Cluster expansion of a lattice gas on the rectangular lattice: how to share the energy among clusters

The infinite rectangular lattice consists of the integer points (x, y), with metric R² = x² + 2y². Each site has an occupation n = 0 or 1, and H = Σ V nᵢnⱼ + Σ W nᵢnⱼnₖ − Σ μ nᵢ, counting each pair once, with couplings labelled by symmetry class. W acts on every image of the right triangle (0,0), (1,0), (0,1) (4 per site).

class | R² | example | pairs per site
1 | 1 | (0,0) to (1,0) | 1
2 | 2 | (0,0) to (0,1) | 1
5 | 6 | (0,0) to (2,1) | 2

Bound the ground-state energy per site, E₀, for (V₁, V₂, V₅, W, μ) = (12, 8, −1, 3, 57), (12, −3, 1, 3, 49) and (−4, −1, 1, 1, 5).

With spatial averages θ = ⟨n⟩, P = ⟨nᵢnⱼ⟩ and T = ⟨nᵢnⱼnₖ⟩, the energy per site is E = V₁P₁ + V₂P₂ + 2V₅P₅ + 4WT − μθ. If a cluster's energy ε averages to E over its symmetry images, then E₀ ≥ min ε. Equal shares divide each coefficient by the number of such terms in the cluster. Optimized shares, from a linear program, move weight between terms that are congruent under the lattice's symmetries. Consistent marginals also allow differences of congruent products that are not in H, which average to zero too. Every bound is checked exactly on all states. The clusters need not be nested, and a site's letter also stands for its value.

sites | cluster | terms in θ, P₁, P₂, P₅, T | states up to symmetry
4 | a (−1,0), b (0,0), c (0,1), d (1,1) | 4, 2, 1, 1, 2 | 10
6 | a (0,0), b (1,0), c (2,0), d (0,1), e (1,1), f (2,1) | 6, 4, 3, 2, 8 | 24
8 | a (−1,0), b (0,0), c (1,0), d (2,0), e (−1,1), f (0,1), g (1,1), k (2,1) | 8, 6, 4, 4, 12 | 76
10 | a (−1,0), b (0,0), c (1,0), d (2,0), e (3,0), f (−1,1), g (0,1), k (1,1), l (2,1), m (3,1) | 10, 8, 5, 6, 16 | 288
12 | a (−1,0), b (0,0), c (1,0), d (2,0), e (−1,1), f (0,1), g (1,1), k (2,1), l (−1,2), m (0,2), o (1,2), p (2,2) | 12, 9, 8, 8, 24 | 1120

The 6-site cluster can be checked by hand. The table below lists its states up to symmetry, with their sums of the terms in θ, P₁, P₂, P₅, T, and their energies.
For (12, 8, −1, 3, 57), equal shares for (θ, P₁, P₂, P₅, T) are (−19/2, 3, 8/3, −1, 3/2), which gives ε₁ ≥ −211/6. Adding (47/24)(ad + cf) − (47/12)be, which averages to 0, gives ε₁′ ≥ −125/4.
For (12, −3, 1, 3, 49), equal shares are (−49/6, 3, −1, 1, 3/2), which gives ε₂ ≥ −98/3. Adding (5/12)(a + c + d + f) − (5/6)(b + e) + (11/8)(ad + cf) − (11/4)be, which averages to 0, gives ε₂′ ≥ −113/4.
For (−4, −1, 1, 1, 5), equal shares are (−5/6, −1, −1/3, 1, 1/2), which gives ε₃ ≥ −14/3. Adding −(1/12)(ad + cf) + (1/6)be, which averages to 0, gives ε₃′ ≥ −9/2.

abcdef | sums of its terms | 6ε₁ | 8ε₁′ | 6ε₂ | 8ε₂′ | 6ε₃ | 12ε₃′
000000 | 0, 0, 0, 0, 0 | 0 | 0 | 0 | 0 | 0 | 0
000001 | 1, 0, 0, 0, 0 | −57 | −76 | −49 | −62 | −5 | −10
000010 | 1, 0, 0, 0, 0 | −57 | −76 | −49 | −72 | −5 | −10
000011 | 2, 1, 0, 0, 0 | −96 | −128 | −80 | −110 | −16 | −32
000101 | 2, 0, 0, 0, 0 | −114 | −152 | −98 | −124 | −10 | −20
000111 | 3, 2, 0, 0, 0 | −135 | −180 | −111 | −148 | −27 | −54
001001 | 2, 0, 1, 0, 0 | −98 | −115 | −104 | −121 | −12 | −25
001010 | 2, 0, 0, 0, 0 | −114 | −152 | −98 | −134 | −10 | −20
001011 | 3, 1, 1, 0, 1 | −128 | −155 | −126 | −157 | −20 | −41
001100 | 2, 0, 0, 1, 0 | −120 | −160 | −92 | −116 | −4 | −8
001101 | 3, 0, 1, 1, 0 | −161 | −199 | −147 | −175 | −11 | −23
001110 | 3, 1, 0, 1, 0 | −159 | −212 | −123 | −164 | −15 | −30
001111 | 4, 2, 1, 1, 1 | −173 | −215 | −151 | −187 | −25 | −51
010010 | 2, 0, 1, 0, 0 | −98 | −162 | −104 | −174 | −12 | −22
010011 | 3, 1, 1, 0, 1 | −128 | −202 | −126 | −200 | −20 | −38
010101 | 3, 0, 0, 0, 0 | −171 | −228 | −147 | −196 | −15 | −30
010111 | 4, 2, 1, 0, 2 | −158 | −242 | −148 | −226 | −28 | −54
011011 | 4, 2, 2, 0, 4 | −124 | −181 | −136 | −199 | −24 | −47
011101 | 4, 1, 1, 1, 1 | −191 | −239 | −169 | −211 | −19 | −39
011110 | 4, 2, 1, 1, 2 | −164 | −250 | −142 | −218 | −22 | −42
011111 | 5, 3, 2, 1, 5 | −160 | −229 | −152 | −217 | −26 | −51
101101 | 4, 0, 2, 2, 0 | −208 | −246 | −196 | −226 | −12 | −26
101111 | 5, 2, 2, 2, 2 | −211 | −250 | −191 | −226 | −23 | −48
111111 | 6, 4, 3, 2, 8 | −162 | −216 | −156 | −208 | −24 | −48

For (12, 8, −1, 3, 57), take vacancies only where x + 2y ≡ 0 mod 4 (4-site cell). Its moments (θ, P₁, P₂, P₅, T) are (3/4, 1/2, 1/2, 3/4, 1/4), so E₀ ≤ −125/4. The table gives a lowest state of each cluster under equal shares, and its lower bounds. Gaps, in brackets, are relative to the ordering energy (a uniformly random configuration’s energy minus this one’s), −45/2 + 125/4 = 35/4. Consistent marginals gain nothing over optimized shares on these clusters.

sites | lowest state | equal | optimized
4 | 1011 | −155/4 (86%) | −98/3 (16%)
6 | 101111 | −211/6 (45%) | −125/4
8 | 10111101 | −135/4 (29%) | −125/4
10 | 1011111101 | −502/15 (25%) | −125/4
12 | 111110011111 | −69/2 (37%) | −125/4

So E₀ = −125/4. On 4 sites equal shares pick 1011, which, averaged over the cluster's symmetries, gives ⟨b⟩ = 1/2 but ⟨a⟩ = 1, although these are congruent.

For (12, −3, 1, 3, 49), take vacancies only where 2x + y ≡ 0 mod 4 (4-site cell). Its moments are (3/4, 1/2, 1/2, 1/2, 1/4), so E₀ ≤ −113/4. Gaps, in brackets, are relative to the ordering energy, −81/4 + 113/4 = 8. Consistent marginals gain nothing over optimized shares on these clusters.

sites | lowest state | equal | optimized
4 | 1011 | −115/4 (6.3%) | −85/3 (1.0%)
6 | 101101 | −98/3 (55%) | −113/4
8 | 10111101 | −125/4 (38%) | −113/4
10 | 1010111111 | −92/3 (30%) | −113/4
12 | 111110011111 | −94/3 (39%) | −113/4

So E₀ = −113/4.

For (−4, −1, 1, 1, 5), take particles only where y ≡ 0 mod 2 (2-site cell). Its moments are (1/2, 1/2, 0, 0, 0), so E₀ ≤ −9/2. Gaps, in brackets, are relative to the ordering energy, −11/4 + 9/2 = 7/4. Consistent marginals gain nothing over optimized shares on these clusters.

sites | lowest state | equal | optimized
4 | 0111 | −19/4 (14%) | −9/2
6 | 010111 | −14/3 (9.5%) | −9/2
8 | 10011111 | −55/12 (4.8%) | −9/2
10 | 1000111111 | −71/15 (13%) | −9/2
12 | 111100001111 | −6 (86%) | −9/2

So E₀ = −9/2.

The linear programs for the two largest clusters took 0.2 s on 10 sites and 0.7 s on 12 sites.